When does the well e^(−r) − r²e^(−2r) first bind in the s wave? Pointwise and averaged bounds

Take H = −∇² − g v(r) (ħ = 1, mass ½) in the continuum in three dimensions, with v(r) = e^(−r) − r²e^(−2r). Bound states with ℓ = 0 appear at g = g₁, g₂, …. Write the radial function at zero energy as f/r, and bound g₁ by iterating from f₀ = 1 − e^(−r). Compare the start 1 − e^(−3r), and the case of v multiplied by e^(−r).

Bounds are rounded outwards (lower ones down, upper ones up), and Temple's parameter ρ is rounded down. Errors and gaps come from the printed numbers.

Let h = Gf be the bounded solution of −h″ = v f with h(0) = 0. G has a positive kernel and eigenvalues 1/gⱼ, so g₁ lies between the extremes of f/Gf for any positive f (Collatz–Wielandt). Put fₙ₊₁ = Gfₙ.

v f₀ = e^(−r) − (1 + r²)e^(−2r) + r²e^(−3r)
f₁ = 97/216 − e^(−r) + (5/8 + r/2 + r²/4)e^(−2r) − (2/27 + 4r/27 + r²/9)e^(−3r)
f₀/f₁ has its minimum 1/(97/216) = 216/97 ≈ 2.2268 at r = ∞, and has its maximum, from the slopes, 1/(35/108) = 108/35 ≈ 3.0857 at r = 0.
v f₁ = 97e^(−r)/216 − (1 + 97r²/216)e^(−2r) + (5/8 + r/2 + 5r²/4)e^(−3r) − (2/27 + 4r/27 + 53r²/72 + r³/2 + r⁴/4)e^(−4r) + (2r²/27 + 4r³/27 + r⁴/9)e^(−5r)
f₂ = 3588341/19200000 − 97e^(−r)/216 + (241/576 + 97r/432 + 97r²/864)e^(−2r) − (43/216 + 13r/54 + 5r²/36)e^(−3r) + (2519/55296 + 787r/6912 + 295r²/2304 + r³/16 + r⁴/64)e^(−4r) − (76/28125 + 848r/84375 + 278r²/16875 + 44r³/3375 + r⁴/225)e^(−5r)
f₁/f₂ has its minimum (97/216)/(3588341/19200000) = 77600000/32295069 ≈ 2.4028 at r = ∞, and has its maximum, from the slopes, (35/108)/(1848793/14400000) = 14000000/5546379 ≈ 2.5242 at r = 0. Then f₃ and f₄ are found in the same way, but not written out.

G is symmetric, so aᵢ₊ⱼ = ∫₀^∞ v fᵢ fⱼ dr depends only on i + j, and each aₖ/aₖ₊₁ is a Rayleigh quotient above g₁.
a₀ = 1 − 1 − 1/4 + 1/3 + 4/27 − 1/32 = 173/864 ≈ 0.2002315
a₁ ≈ 0.08141079, a₀/a₁ ≈ 2.459520
a₂ ≈ 0.03320126, a₁/a₂ ≈ 2.452039
a₃ ≈ 0.01354950, a₂/a₃ ≈ 2.450368
a₄ ≈ 0.005530439, a₃/a₄ ≈ 2.449986

Temple's inequality needs a number ρ ≤ g₂. Here Tr G = ∫ r v dr = 5/8 = 0.625, so g₁ ≤ a₁/a₂ ≤ 2.453 gives g₂ ≥ 1/(5/8 − 1/2.453) ≥ 4.6. With ρ = 4.6, g₁ ≥ (ρaₖ₊₁ − aₖ)/(ρaₖ₊₂ − aₖ₊₁) if the numerator is positive, and k = 0 gives about 0.174258/0.0713150. The row for fₙ gives the extremes of fₙ₋₁/fₙ, and then Temple's lower and Rayleigh's upper bound from the unrounded moments up to a₂ₙ, each pair with its relative gap.

iterate | least ratio | greatest | gap/g₁ | Temple | Rayleigh | gap/g₁
f₁ | 2.22 | 3.09 | 36% | 2.4434 | 2.4521 | 0.36%
f₂ | 2.402 | 2.525 | 5.0% | 2.44955 | 2.44999 | 0.018%
f₃ | 2.439 | 2.466 | 1.1% | 2.449855 | 2.4498785 | 0.00096%
f₄ | 2.4474 | 2.4533 | 0.24% | 2.44987152 | 2.44987274 | 0.000050%

A validated node count gives 2.449872419 < g₁ < 2.449872420, and g₂ ≈ 10.65. Measured from the middle of that interval, the last step divided the least ratio's error by 4.4 and Rayleigh's by 19. Knowing g₂ ≥ 10.6 would raise Temple's bound at f₂ to 2.44987150, and cut its error from 0.013% to 0.000038%.

Starting instead from f₀ = 1 − e^(−3r):
v f₀ = e^(−r) − r²e^(−2r) − e^(−4r) + r²e^(−5r)
f₁ = 5721/10000 − e^(−r) + (3/8 + r/2 + r²/4)e^(−2r) + e^(−4r)/16 − (6/625 + 4r/125 + r²/25)e^(−5r)
f₀/f₁ has its minimum 1/(5721/10000) = 10000/5721 ≈ 1.7479 at r = ∞, and has its maximum, from the slopes, 3/(129/250) = 250/43 ≈ 5.8140 at r = 0. Then f₂ is found in the same way, but not written out.
a₀ = 1 − 1/4 − 1/2 + 4/125 + 1/7 − 1/256 = 94293/224000 ≈ 0.4209509
a₁ ≈ 0.1580225, a₀/a₁ ≈ 2.663867
a₂ ≈ 0.06331736, a₁/a₂ ≈ 2.495722
So a₁/a₂ gives g₁ ≤ 2.496, an error of 1.9% instead of 0.091%, and f₁/f₂ lies between 2.26 and 2.84, a gap of 24% instead of 5.0%.

For v multiplied by e^(−r), from f₀ = 1 − e^(−r):
v f₀ = e^(−2r) − (1 + r²)e^(−3r) + r²e^(−4r)
f₁ = 305/3456 − e^(−2r)/4 + (5/27 + 4r/27 + r²/9)e^(−3r) − (3/128 + r/16 + r²/16)e^(−4r)
f₀/f₁ has an interior minimum just above 7.6 at r ≈ 0.29, and has its maximum 1/(305/3456) = 3456/305 ≈ 11.331 at r = ∞. Then f₂ is found in the same way, but not written out.
a₀ = 1/2 − 2/3 − 2/27 + 1/4 + 1/16 − 2/125 = 3011/54000 ≈ 0.05575926
a₁ ≈ 0.00663258846, a₀/a₁ ≈ 8.406863
a₂ ≈ 0.000795661242, a₁/a₂ ≈ 8.335945
a₃ ≈ 0.0000955818761, a₂/a₃ ≈ 8.324394
a₄ ≈ 0.0000114850156, a₃/a₄ ≈ 8.322311
Tr G = 19/108 ≈ 0.17593 and g₁ ≤ a₁/a₂ ≤ 8.336 allow ρ = 17.8. Temple's quotient at f₂ is about 0.0009056962/0.0001088514, so the moments give 8.3204 ≤ g₁ ≤ 8.32232, while f₁/f₂ lies between 8.12 and 8.63. These gaps are 0.023% and 6.1% of the node count's g₁ ≈ 8.322.